Ising model on the stacked kagome lattice, with J₁, J₁′, J₃ and J₄

The infinite stacked kagome lattice consists of the integer points (x, y, z) with x and y not both even, with metric R² = x² + xy + y² + z². Each site has a spin σ = ±1, and H = Σ J σᵢσⱼ, counting each pair once, with couplings labelled by symmetry class.

class | R² | example | pairs per site
1 | 1 | (1,0,0) to (0,1,0), Δz = 0 | 2
1′ | 1 | (1,0,0) to (1,0,1), Δz = ±1 | 1
3 | 3 | (−1,0,0) to (0,1,0) | 2
4 | 4 | (−1,0,0) to (0,1,1), Δz = ±1 | 4

Bound the ground-state energy per site, E₀, for (J₁, J₁′, J₃, J₄) = (5, −1, 3, −2), (5, 1, 2, 1), (3, 2, 2, −3) and (3, 1, −1, −1).

With spatial averages C = ⟨σᵢσⱼ⟩, the energy per site is E = 2J₁C₁ + J₁′C₁′ + 2J₃C₃ + 4J₄C₄. An inequality that holds in every state of a small cluster can be averaged over all the cluster's symmetry images. That makes it a linear constraint on these moments in any configuration, periodic or not. Below, a, b, c, … are the values on a cluster's sites, in order, and brackets give the classes of their pairs. Each step adds a constraint that the last optimum violates, and minimizes E again. The steps were picked from a wider search, with the final certificate known.

For (5, −1, 3, −2), E = 10C₁ − C₁′ + 6C₃ − 8C₄. Term by term, E ≥ −25 at the moments (C₁, C₁′, C₃, C₄) = (−1, 1, −1, 1).
On the triangle a (−1,0,0), b (0,1,0), c (1,−1,1) [ab in class 3; ac, bc in 4], ⟨(a+b−c)²⟩ = 3 + 2C₃ − 4C₄ ≥ 1, as the sum is odd, so L₁ = 1 + C₃ − 2C₄ ≥ 0. It was −2 at the last optimum; now linear programming gives E ≥ −17 at (−1, 1, −1, 0).
On the equilateral triangle a (1,0,0), b (0,1,0), c (1,1,0) [all pairs in class 1], (a+b+c)² ≥ 1 gives L₂ = 1 + 3C₁ ≥ 0. It was −2; now E ≥ −31/3 at (−1/3, 1, −1, 0).
On (1,−1,0), (−1,0,0), (0,1,0) [all pairs in class 3], (a+b+c)² ≥ 1 gives L₃ = 1 + 3C₃ ≥ 0. It was −2; now E ≥ −9 at (−1/3, 1, −1/3, 1/3).
On (0,−1,0), (1,0,0), (1,0,1) [bc in 1′; ab in 3; ac in 4], (a+b−c)² ≥ 1 gives L₄ = 1 − C₁′ + C₃ − C₄ ≥ 0. It was −2/3; now E ≥ −25/3 at (−1/3, 1/3, −1/3, 1/3).
On a (1,−1,0), b (−1,0,0), c (0,1,0), d (−1,0,1), e (0,1,1) [bd, ce in 1′; ab, ac, bc, de in 3; ad, ae, be, cd in 4], ⟨(a+b+c−d−e)²⟩ = 5 − 4C₁′ + 8C₃ − 8C₄ ≥ 1, so L₅ = 1 − C₁′ + 2C₃ − 2C₄ ≥ 0. It was −2/3; now E ≥ −23/3 at (−1/3, −1/3, −1/3, 1/3).
The certificate is E + 23/3 = 3L₁ + (10/3)L₂ + (1/3)L₃ + L₅, in which no term is negative. From above, a search of periodic cells suggests σ = +1 only at (0,1,0), (1,1,1), with periods (2,0,0), (0,2,0), (0,0,2) (6-site cell). Per cell 8 of 12, 4 of 6, 8 of 12 and 8 of 24 pairs are antiparallel, which matches the optimum, so E₀ = −23/3.
Relative to the ordering energy (a uniformly random configuration’s energy minus this one’s), 23/3, the gap went 226%, 122%, 35%, 17%, 8.7%, 0, and dropping one constraint reopens it to 35% (L₁), 87% (L₂), 8.7% (L₃) or 8.7% (L₅). For general couplings the multipliers are J₁′ − 2J₄ on L₁, 2J₁/3 on L₂, (J₁′ + 2J₃ + 2J₄)/3 on L₃ and −J₁′ on L₅. Varying J₁′ alone, the proof holds for −2 ≤ J₁′ ≤ 0. Below −2 the structure is beaten by σ = −1 only where x − y ≡ 0 mod 3 (9-site cell), with moments (−1/3, 1, 1, 1). Above 0 it is beaten by σ = −1 only where x + z ≡ 0 mod 2 (6-site cell), with moments (−1/3, −1, −1/3, 1/3).

For (5, 1, 2, 1), E = 10C₁ + C₁′ + 4C₃ + 4C₄. With L₁ to L₅, E ≥ −29/3 at (−1/3, −1, −1/3, −1).
On the sites of L₁, (a+b+c)² ≥ 1 gives L₆ = 1 + C₃ + 2C₄ ≥ 0. It was −4/3; now E ≥ −7 at (−1/3, −1, −1/3, −1/3).
On the sites of L₄, (a+b+c)² ≥ 1 gives L₇ = 1 + C₁′ + C₃ + C₄ ≥ 0. It was −2/3; now E ≥ −19/3 at (−1/3, −1/3, −1/3, −1/3).
On the sites of L₅, ⟨(a+b+c+d+e)²⟩ = 5 + 4C₁′ + 8C₃ + 8C₄ ≥ 1, so L₈ = 1 + C₁′ + 2C₃ + 2C₄ ≥ 0. It was −2/3; now E ≥ −17/3 at (−1/3, 1/3, −1/3, −1/3).
The certificate is E + 17/3 = (10/3)L₂ + (1/3)L₃ + L₆ + L₈. Take σ = −1 only at (1,0,0), (1,1,0), (1,1,1), with periods (2,0,0), (0,2,0), (0,0,2) (6-site cell). Per cell 8 of 12, 2 of 6, 8 of 12 and 16 of 24 pairs are antiparallel, which matches the optimum, so E₀ = −17/3.
Relative to the ordering energy, 17/3, the gap went 71%, 24%, 12%, 0, and dropping one constraint reopens it to 118% (L₂), 2.9% (L₃), 12% (L₆) or 12% (L₈). As C₁′ = 1/3 − (1/3)L₃ − L₆ + L₈, any configuration within ε of E₀ has 1/3 − ε ≤ C₁′ ≤ 1/3 + ε.

For (3, 2, 2, −3), E = 6C₁ + 2C₁′ + 4C₃ − 12C₄. With L₁ to L₈, E ≥ −12 at (−1/3, −1, 1, 1).
On the sites of L₄, (b+c−a)² ≥ 1 gives L₉ = 1 + C₁′ − C₃ − C₄ ≥ 0. It was −2; now E ≥ −28/3 at (−1/3, −1, −1/3, 1/3).
The certificate is E + 28/3 = (16/3)L₁ + 2L₂ + (4/3)L₉ + (2/3)(1 + C₁′). Take σ = −1 only where x + z ≡ 0 mod 2 (6-site cell). Per cell 8 of 12, 6 of 6, 8 of 12 and 8 of 24 pairs are antiparallel, which matches the optimum, so E₀ = −28/3.
Relative to the ordering energy, 28/3, the gap went 29%, 0, and dropping one constraint reopens it to 24% (L₁), 43% (L₂) or 29% (L₉). The simpler choice of σ = +1 everywhere has moments (1, 1, 1, 1), so the certificate's nonzero terms are L₂ = 4 and 1 + C₁′ = 2, and it lies 2·4 + (2/3)·2 = 28/3 above the lower bound.

For (3, 1, −1, −1), E = 6C₁ + C₁′ − 2C₃ − 4C₄. With L₁ to L₉, E ≥ −7 at (−1/3, 1, 1, 1).
The certificate is E + 7 = 2L₂ + L₉ + (1 − C₃) + 3(1 − C₄). Take σ = −1 only where x − y ≡ 0 mod 3 (9-site cell). Per cell 12 of 18, 0 of 9, 0 of 18 and 0 of 36 pairs are antiparallel, which matches the optimum, so E₀ = −7.
Relative to the ordering energy, 7, dropping one constraint reopens the gap to 57% (L₂) or 29% (L₉). For general couplings the multipliers are 2J₁/3 on L₂, J₁′ on L₉, −J₁′ − 2J₃ on (1 − C₃) and −J₁′ − 4J₄ on (1 − C₄). Varying J₄ alone, the proof holds for J₄ ≤ −1/4. Above −1/4 the structure is beaten by σ = −1 only where 2x − 2y + 3z ≡ 0, 1, 2 mod 6 (18-site cell), with moments (−1/3, −1, 1, −1).

The searches whose results were kept took 0.6 s.